Counting the bound states of the well r³e^(−r)

In the continuum in three dimensions, H = −∇² + V(r) (ħ = 1, mass ½), with V(r) = −3r³e^(−r). For E = 0, −1 and −2.6, limit the number N(ℓ) of levels below E with angular momentum ℓ, and the total Σ(2ℓ + 1)N(ℓ).

Limits and their constants are rounded outwards to the digits shown (lower ones down, upper ones up), before being turned into whole counts. The tables' limits and the percentages come from the printed numbers.

In t = ln r, N(ℓ) counts the levels of −d²/dt² − q below −λ², where λ = ℓ + ½ and q = r²(E − V). At E = 0, q = 3r⁵e^(−r), which peaks at r ≈ 5.0. As q ≤ 63.17 ≤ 8.5², only ℓ ≤ 7 can count (Hardy). Each nodal interval needs its own share of ∫q₊^p dt, where q₊ = max(q, 0) (Bargmann for p = 1, otherwise Glaser–Martin–Grosse–Thirring):
∫q₊ dt = 72, times 1/2, gives N ≤ 36.00/λ
∫q₊² dt = 25515/8 ≈ 3189.4, times 3/16, gives N ≤ 598.1/λ³
∫q₊⁴ dt ≈ 8961500, times 945/8192, gives N ≤ 1034000/λ⁷
Solvable wells in t, with y ∝ r^b, give both limits. Pöschl and Teller's c + Ay/(1 + y)² has ⌈(√(A + b²/4) − 2√(λ² − c))/b − ½⌉ levels. A negative count means none. Interval arithmetic proves:
(a) Aimed at ℓ = 5, y = (r/4.8)^(5/2) allows q ≥ −28.93 + 356y/(1 + y)², so N ≥ ⌈7.063 − 4√(λ² + 28.93)/5⌉.
(b) Aimed at ℓ = 0, y = (r/4.5)³ allows q ≥ −7.03 + 244y/(1 + y)², so N ≥ ⌈4.730 − 2√(λ² + 7.03)/3⌉.
(c) Aimed at ℓ = 5, y = (r/4.9)⁴ allows q ≤ 13.96 + 208y/(1 + y)², so N ≤ ⌈3.141 − √(λ² − 13.96)/2⌉ for λ² > 13.96.
(d) Aimed at ℓ = 0, y = (r/4.4)⁴ allows q ≤ 440y/(1 + y)², so N ≤ ⌈4.768 − λ/2⌉.
The table has the three integral limits that depend on λ, which are to be rounded down, and the lettered ones, which are to be rounded up. Then come the range that all the limits prove, and the true N from a validated node count.
ℓ | p=1 | p=2 | p=4 | (a) | (b) | (c) | (d) | proved | N
0 | 72.0 | 4790 | 133000000 | 2.74 | 2.93 | none | 4.52 | 3–5 | 4
1 | 24.0 | 178 | 60600 | 2.59 | 2.69 | none | 4.02 | 3–5 | 4
2 | 14.4 | 38.3 | 1700 | 2.31 | 2.30 | none | 3.52 | 3–4 | 3
3 | 10.3 | 13.95 | 161 | 1.92 | 1.80 | none | 3.02 | 2–4 | 3
4 | 8.00 | 6.57 | 27.7 | 1.45 | 1.24 | 1.89 | 2.52 | 2 | 2
5 | 6.55 | 3.60 | 6.80 | 0.90 | 0.65 | 1.13 | 2.02 | 1–2 | 2
6 | 5.54 | 2.18 | 2.11 | 0.31 | 0.05 | 0.49 | 1.52 | 1 | 1
7 | 4.80 | 1.42 | 0.78 | −0.33 | −0.58 | −0.11 | 1.02 | 0 | 0
The total, 105, is bracketed by 3 + 9 + 15 + 14 + 18 + 11 + 13 = 83 and 5 + 15 + 20 + 28 + 18 + 22 + 13 = 121. For ℓ ≤ 7, Bargmann alone allows 547, and all the integrals 397. Numerically, as λ rises from ½, N drops at λ ≈ 1.792, 3.758, 5.526 and 7.180. These have Σλ ≈ 18.256 and Σλ³ ≈ 597.72, which are 51% and 99.9% of their Lieb–Thirring limits, 36.00 and 598.1.

At E = −1, q = 3r⁵e^(−r) − r², which peaks at r ≈ 4.4 and vanishes at 0.952 and 6.89. As q ≤ 41.4 ≤ 6.5², only ℓ ≤ 5 can count. The integrals are about 35.308, 1063.4 and 1308000, so N ≤ 17.66/λ, 199.4/λ³ and 150900/λ⁷.
Morse's c + A(2y − y²) has ⌈(√A − √(λ² − c))/|b| − ½⌉ levels.
(a) Aimed at ℓ = 4, y = (r/4.4)^(5/4) allows q ≥ −54.01 + 95(2y − y²), so N ≥ ⌈7.297 − 4√(λ² + 54.01)/5⌉.
(b) Aimed at ℓ = 0, y = (r/4.7)² allows q ≥ −5.71 + 43(2y − y²), so N ≥ ⌈2.778 − √(λ² + 5.71)/2⌉.
(c) Aimed at ℓ = 4, y = (r/4.2)⁴ allows q ≤ 1.78 + 164y/(1 + y)², so N ≤ ⌈2.741 − √(λ² − 1.78)/2⌉ for λ² > 1.78.
(d) Aimed at ℓ = 0, y = (r/4.1)⁴ allows q ≤ 180y/(1 + y)², so N ≤ ⌈2.892 − λ/2⌉.
ℓ | p=1 | p=2 | p=4 | (a) | (b) | (c) | (d) | proved | N
0 | 35.4 | 1600 | 19400000 | 1.40 | 1.55 | none | 2.65 | 2–3 | 2
1 | 11.8 | 59.1 | 8840 | 1.29 | 1.36 | 2.40 | 2.15 | 2–3 | 2
2 | 7.07 | 12.8 | 248 | 1.08 | 1.04 | 1.69 | 1.65 | 2 | 2
3 | 5.05 | 4.66 | 23.5 | 0.78 | 0.65 | 1.13 | 1.15 | 1–2 | 1
4 | 3.93 | 2.19 | 4.04 | 0.40 | 0.23 | 0.60 | 0.65 | 1 | 1
5 | 3.22 | 1.20 | 0.992 | −0.05 | −0.23 | 0.08 | 0.15 | 0 | 0
The total, 34, is bracketed by 2 + 6 + 10 + 7 + 9 = 34 and 3 + 9 + 10 + 14 + 9 = 45.

At E = −2.6, q = 3r⁵e^(−r) − 2.6r², which peaks at r ≈ 3.6 and vanishes at 1.66 and 4.93. As q ≤ 15.88 ≤ 4.5², only ℓ ≤ 3 can count. The integrals are about 9.4259, 112.25 and 20575, so N ≤ 4.713/λ, 21.05/λ³ and 2374/λ⁷.
(a) Aimed at ℓ = 0, y = (r/3.6)² allows q ≥ −11.3 + 26(2y − y²), so N ≥ ⌈2.049 − √(λ² + 11.3)/2⌉.
(b) Aimed at ℓ = 2, y = (r/3.5)⁶ allows q ≤ 1.24 + 64y/(1 + y)², so N ≤ ⌈0.925 − √(λ² − 1.24)/3⌉ for λ² > 1.24.
(c) Aimed at ℓ = 0, y = (r/3.4)⁶ allows q ≤ 76y/(1 + y)², so N ≤ ⌈1.037 − λ/3⌉.
ℓ | p=1 | p=2 | p=4 | (a) | (b) | (c) | proved | N
0 | 9.43 | 169 | 304000 | 0.34 | none | 0.88 | 1 | 1
1 | 3.15 | 6.24 | 139 | 0.20 | 0.60 | 0.54 | 1 | 1
2 | 1.89 | 1.35 | 3.89 | −0.05 | 0.18 | 0.21 | 0–1 | 1
3 | 1.35 | 0.50 | 0.37 | −0.38 | −0.18 | −0.12 | 0 | 0
The total, 9, is bracketed by 1 + 3 = 4 and 1 + 3 + 5 = 9.